BN¹¹⁺ at a bond length of 0.8: from a local energy fitted at a few configurations to a proof

An electron moves around two fixed nuclei on the z axis: A, of charge 7, at z = −0.4, and B, of charge 5, at z = 0.4. Its distances are a from A and b from B. E is the ground-state energy. In atomic units, without the constant Coulomb energy between A and B,
  H = −∇²/2 + V, with V = −7/a − 5/b.
A large variational calculation gives E ≈ −30.8357 (computed), and the continuum starts at 0. The task is to prove a lower bound without a basis set.

Use the prolate spheroidal coordinates λ = 5(a + b)/4 and μ = 5(a − b)/4, and let p = λ² − μ², so that λ ≥ 1, −1 ≤ μ ≤ 1 and V = 5μ/p − 30λ/p. The lowest state is unique and has no nodes, so it is a function of λ and μ. With Δ = ∇²,
  |∇λ|² = 25(λ² − 1)/(4p), |∇μ|² = 25(1 − μ²)/(4p), ∇λ·∇μ = 0, Δλ = 25λ/(2p), Δμ = −25μ/(2p).

The local energy of φ = exp(−S) is
  W = Hφ/φ = V + ΔS/2 − |∇S|²/2.
For any state ψ of this form, integration by parts gives ⟨ψ|H − W|ψ⟩ = ∫|∇ψ − ψ∇φ/φ|²/2 ≥ 0, so E ≥ inf W (Barta's inequality). Here S must be finite inside the region. It may have cusps, but no kink across a surface, which would add a delta function to W. It is easy to choose the coefficients that maximize the lowest W on a sample of configurations, but that proves nothing, since the optimum tends to push W down wherever it is not sampled. So minimize W numerically to find a counterexample, a simple configuration where W is lower, add it to the sample, and optimize again. The coefficients are rounded one at a time, optimizing the rest again. Rounding can lower W a little. The final bound is a round number just below inf W, and its gap to E comes from the printed numbers. Where W can diverge, the constraint is that its leading coefficient is not negative. Limits are for ε → 0⁺.

Take S = αλ + βμ + γ/(3 − μ) + δμ³ + η ln(λ), for which
  W = −25η(λ² − 1)/(8λ²p) + 25η/(4p) + 5(5α − 24)λ/(4p) + 5(4 − 5β)μ/(4p) + 75δμ(1 − μ²)/(4p) − 75δμ³/(4p) − 25γμ/(4p(3 − μ)²) + 25γ(1 − μ²)/(4p(3 − μ)³) − 25(η/λ + α)²(λ² − 1)/(8p) − 25(1 − μ²)(β + 3δμ² + γ/(3 − μ)²)²/(8p).
The last three terms of S were picked by scanning about 30 simple ones, with constants sized from the variational wave function. That scan already optimized S over all configurations, and proved E ≥ −31.05 with
  S = 3.038λ + 4.449μ − 23.3/(3 − μ) − 0.09μ³ − 0.16 ln(λ).
Here the coefficients are found again from a sample, and the known optimum's gap to E sets how finely to round, and when to stop.

Begin with a sample of typical configurations, drawn at random from the variational wave function and moved to the nearest points of a coarse grid:
  λ = 1.04, μ = −0.5 (0.22 from A): W ≈ −40.52 + 7.816α + 3.758β + 0.4382γ − 5.637δ + 7.232η − (0.5537α + 0.5325η)² − (1.679β + 0.137γ + 1.259δ)²
  λ = 1.4, μ = −1 (on the axis, 0.16 from A): W ≈ −48.96 + 9.115α + 6.51β + 0.4069γ + 19.53δ + 4.916η − (1.768α + 1.263η)²
  λ = 1.6, μ = −1 (on the axis, 0.24 from A): W ≈ −33.97 + 6.41α + 4.006β + 0.2504γ + 12.02δ + 2.786η − (1.768α + 1.105η)²
  λ = 1.1, μ = −0.5 (0.24 from A): W ≈ −36.98 + 7.161α + 3.255β + 0.3796γ − 4.883δ + 5.945η − (0.8268α + 0.7516η)² − (1.563β + 0.1276γ + 1.172δ)²
  λ = 1.6, μ = −0.5 (0.44 from A): W ≈ −21.86 + 4.329α + 1.353β + 0.1578γ − 2.029δ + 1.881η − (1.453α + 0.9079η)² − (1.007β + 0.08223γ + 0.7555δ)²
  λ = 1.2, μ = −0.5 (0.28 from A): W ≈ −32.353 + 6.3025α + 2.6261β + 0.30624γ − 3.9391δ + 4.4497η − (1.0749α + 0.89577η)² − (1.4034β + 0.11456γ + 1.0526δ)²
  λ = 1.1, μ = −1 (on the axis, 0.040 from A): W ≈ −180.95 + 32.738α + 29.762β + 1.8601γ + 89.286δ + 27.179η − (1.7678α + 1.6071η)²
  λ = 1.1, μ = 0 (in the midplane): W ≈ −27.2727 + 5.68182α + 0.191307γ + 4.71706η − (0.736448α + 0.669498η)² − (1.60706β + 0.178562γ)²
The last two were added one at a time, because the fits to smaller samples gave huge coefficients.

Round 1. The best coefficients for the sample are about η = −0.26, δ = 3.1, γ = 208, β = −18.937 and α = 2.499, and the lowest W in it is then −22.29. That is above the computed E, so W must be lower somewhere else.
A counterexample is λ = 1, μ = 1 − ε (at B), where
  εW → 25α/8 − 25β/8 − 25γ/32 − 75δ/8 + 25η/8 − 25/2.
With these coefficients that is −140, so W → −∞. Add it to the sample.

Round 2. The best coefficients for the sample are about η = −0.19, δ = 0.5, γ = −22.3, β = 2.778 and α = 2.906, and the lowest W in it is then −28.62. That is above the computed E, so W must be lower somewhere else.
A counterexample is λ = 1, μ = −0.997 (between A and B, 0.0012 from A), where
  W ≈ −5839.59 + 1043.23α + 1040.1β + 65.2019γ + 3082.92δ + 1043.23η − (1.76777β + 0.110651γ + 5.27153δ)².
With these coefficients that is −55.1. Add it to the sample.

Round 3. The best coefficients for the sample are about η = −0.15, δ = 0.5, γ = −22.2, β = 2.781 and α = 2.8823, and the lowest W in it is then −28.66. That is above the computed E, so W must be lower somewhere else.
A counterexample is λ = 1, μ = −0.97 (between A and B, 0.012 from A), where
  W ≈ −589.68 + 105.75α + 102.58β + 6.6084γ + 271.37δ + 105.75η − (1.7678β + 0.11216γ + 4.9899δ)².
With these coefficients that is −50.7. Add it to the sample.

Round 4. The best coefficients for the sample are about η = 0.2, δ = 0.48, γ = −21.8, β = 2.882 and α = 2.6761, and the lowest W in it is then −29.15. That is above the computed E, so W must be lower somewhere else.
A counterexample is λ = 1, μ = −0.9 (between A and B, 0.040 from A), where
  W ≈ −181.58 + 32.895α + 29.605β + 2.0518γ + 55.066δ + 32.895η − (1.7678β + 0.11622γ + 4.2957δ)².
With these coefficients that is −41.3. Add it to the sample.

Round 5. The best coefficients for the sample are about η = 0.74, δ = 0.4, γ = −21, β = 3.165 and α = 2.377, and the lowest W in it is then −30.17. That is above the computed E, so W must be lower somewhere else.
A counterexample is λ = 1.02, μ = 1 (on the axis, 0.0080 from B), where
  W ≈ −633.663 + 157.797α − 154.703β − 38.6757γ − 464.109δ + 151.699η − (1.76777α + 1.7331η)².
With these coefficients that is −39.49. Add it to the sample.

Round 6. The best coefficients for the sample are about η = 0.74, δ = 0.4, γ = −21.4, β = 3.19 and α = 2.378, and the lowest W in it is then −30.17. That is above the computed E, so W must be lower somewhere else.
A counterexample is λ = 1.1, μ = 1 (on the axis, 0.040 from B), where
  W ≈ −133.33 + 32.738α − 29.762β − 7.4405γ − 89.286δ + 27.179η − (1.7678α + 1.6071η)².
With these coefficients that is −35.88. Add it to the sample.

Round 7. The best coefficients for the sample are about η = 0.72, δ = 0.388, γ = −22.4, β = 3.284 and α = 2.395, and the lowest W in it is then −30.20. That is above the computed E, so W must be lower somewhere else.
A counterexample is λ = 1.1, μ = −0.8 (0.12 from A), where
  W ≈ −64.912 + 12.061α + 8.7719β + 0.67941γ + 7.3684δ + 10.013η − (1.073α + 0.97545η)² − (1.4049β + 0.097291γ + 2.6974δ)².
With these coefficients that is −35.19. Add it to the sample.

Round 8. The best coefficients for the sample are about η = −0.17, δ = −0.079, γ = −20.6, β = 4.2543 and α = 3.04, and the lowest W in it is then −30.93.
A counterexample is λ = 1, μ = ε − 1 (at A), where
  εW → 25α/8 + 25β/8 + 25γ/128 + 75δ/8 + 25η/8 − 35/2.
With these coefficients that is −0.00063, so W → −∞. Add it to the sample.

Round 9. The best coefficients for the sample are about η = −0.17, δ = −0.079, γ = −20.6, β = 4.2545 and α = 3.04, and the lowest W in it is then −30.93.
A counterexample is λ = 1, μ = 0.99 (between A and B, 0.0040 from B), where
  W ≈ −1259 + 314.1α − 310.9β − 76.19γ − 895.7δ + 314.1η − (1.768β + 0.4376γ + 5.198δ)².
With these coefficients that is −43.6. Add it to the sample.

Round 10. The best coefficients for the sample are about η = −0.17, δ = −0.08, γ = −20.9, β = 4.277 and α = 3.0406, and the lowest W in it is then −30.94.
A counterexample is λ = 1, μ = 0.9 (between A and B, 0.040 from B), where
  W ≈ −134.21 + 32.895α − 29.605β − 6.0383γ − 55.066δ + 32.895η − (1.7678β + 0.40085γ + 4.2957δ)².
With these coefficients that is −37.15. Add it to the sample.

Round 11. The best coefficients for the sample are about η = −0.17, δ = −0.092, γ = −22.9, β = 4.436 and α = 3.042, and the lowest W in it is then −30.96.
A counterexample is λ = 1, μ = 0.85 (between A and B, 0.060 from B), where
  W ≈ −92.793 + 22.523α − 19.144β − 3.5126γ − 25.557δ + 22.523η − (1.7678β + 0.38243γ + 3.8316δ)².
With these coefficients that is −31.85. Add it to the sample.

Round 12. The best coefficients for the sample are about η = −0.17, δ = −0.096, γ = −23.6, β = 4.492 and α = 3.042, and the lowest W in it is then −30.97.
A counterexample is λ = 1, μ = −0.7 (between A and B, 0.12 from A), where
  W ≈ −65.7 + 12.3α + 8.58β + 0.75γ − 0.515δ + 12.3η − (1.77β + 0.129γ + 2.6δ)².
With these coefficients that is −31.17. Add it to the sample.

Round 13. The best coefficients for the sample are about η = −0.094, δ = −0.095, γ = −23.4, β = 4.475 and α = 2.9782, and the lowest W in it is then −31.00.
A counterexample is λ = 1.2, μ = −0.7 (0.20 from A), where
  W ≈ −41.579 + 7.8947α + 4.6053β + 0.40264γ − 0.27632δ + 5.5738η − (1.2031α + 1.0026η)² − (1.2952β + 0.094612γ + 1.904δ)².
With these coefficients that is −31.12. Add it to the sample.

Round 14. The best coefficients for the sample are about η = −0.153, δ = −0.1, γ = −23.5, β = 4.491 and α = 3.031, and the lowest W in it is then −31.04.
A counterexample is λ = 1, μ = −0.64 (between A and B, 0.14 from A), where
  W ≈ −56.23 + 10.59α + 6.775β + 0.6409γ − 3.675δ + 10.59η − (1.768β + 0.1334γ + 2.172δ)².
With these coefficients that is −31.07. Add it to the sample.

Round 15. The best coefficients for the sample are about η = −0.15, δ = −0.095, γ = −23.4, β = 4.4693 and α = 3.0282, and the lowest W in it is then −31.04.
No configuration is much lower now. With S = 3.0282λ + 4.4693μ − 23.4/(3 − μ) − 0.095μ³ − 0.15 ln(λ), the inequality W ≥ −31.06, with its denominators cleared, was verified rigorously for all configurations by Bernstein subdivision. That proves E ≥ −31.06, which leaves a gap of 0.22 to the computed E. This bound is worse than the −31.05 that the scan had already proved. Without rounding, the lowest W in the sample could reach −31.04 (computed). So no coefficients can give more than about that, and the rest of the gap needs more terms.